Proving the ground-state spin of a seven-site cluster with 12 bonds as a site energy varies

The seven sites have one orbital each, and the 12 bonds are 1–2–3–4–5–6, 1–4, 1–6, 2–6, 3–5, 3–6, 4–6 and 4–7. The Hamiltonian is H = −t Σ hᵢⱼ + U Σ nᵢ↑nᵢ↓, where hᵢⱼ = Σσ (c†ᵢσ cⱼσ + h.c.) hops along a bond. Here t = 1 and U = 8, so energies are in units of t.

Let H(λ) be this Hamiltonian with the energy of site 3 raised by λ. E(S) is the finite model's lowest energy with eight electrons and total spin S. Which spin is lowest at each point of 3 ≤ λ ≤ 6?

Lower bounds are rounded down, intervals where the spin is proved are rounded inwards, and those that contain a crossing outwards. Percentages come from the printed intervals.

Values on a grid prove nothing in between, but each E is a minimum of functions linear in λ, and so is concave. It therefore lies above the chord through any two lower bounds, between their points, and below the straight line ⟨H(λ)⟩ of any one trial state, whose slope is that state's occupation of the shifted sites. The lower bounds below come from verified Cholesky factorizations (the numbers of multiplets are 490 for S = 0 and 588 for S = 1; 1.1 s in all), and the lines from the lowest state at each point, rounded upwards.

λ | E(0) ≥ | line above E(0) | E(1) ≥ | line above E(1) | other spins ≥
3 | 6.4370 | 3.4254 + 1.0039λ | 6.5212 | 3.5949 + 0.9755λ | 6.8922
4.5 | 7.8772 | 3.805 + 0.905λ | 7.9078 | 4.0321 + 0.8613λ | 8.3492
5 | 8.3167 | 4.0638 + 0.8507λ | 8.3246 | 4.3052 + 0.8039λ | 8.7956
5.2 | 8.4843 | 4.196 + 0.8247λ | 8.4828 | 4.4388 + 0.7778λ | 8.9658
5.5 | 8.7254 | 4.4275 + 0.7815λ | 8.7098 | 4.6664 + 0.7352λ | 9.2099
6 | 9.0961 | 4.8977 + 0.6998λ | 9.0582 | 5.1148 + 0.6573λ | 9.5821

The lines above E(0) from λ = 3 and 4.5 meet at λ ≈ 3.83822, at a height of 7.2786. The nearest rival chord, under E(1), is at 7.2961 there and clears both ends too, so S = 0 on that whole interval. Between λ = 5 and 5.2, the chord under E(1) minus the line 4.0638 + 0.8507λ above E(0) goes from 0.0073 to −0.00464, which gives S = 0 from 5 up to 5.122. Between λ = 5.5 and 5.2, the chord under E(0) minus the line 4.6664 + 0.7352λ above E(1) goes from 0.0154 to −0.00514, which gives S = 1 from 5.5 down to 5.276. The points were chosen one at a time, each near the middle of a long stretch that was still open. Using every interval's chords and the lines from its two ends, they decide this much:

point added | proved | share of the range left open
3 and 6 | S = 0 on (3, 3.53); S = 1 on (5.84, 6) | 77%
5 | S = 0 on (3, 3.82) and (4.86, 5.06); S = 1 on (5.7, 6) | 56%
4.5 | S = 0 on (3, 5.06); S = 1 on (5.7, 6) | 21%
5.5 | S = 0 on (3, 5.09); S = 1 on (5.32, 6) | 7.7%
5.2 | S = 0 on (3, 5.151); S = 1 on (5.185, 6) | 1.1%

The singlet and the triplet cross somewhere in 5.151 ≤ λ ≤ 5.185. At λ = 5.2 their lines' slopes are 0.8247 and 0.7778, so raising λ favours the triplet.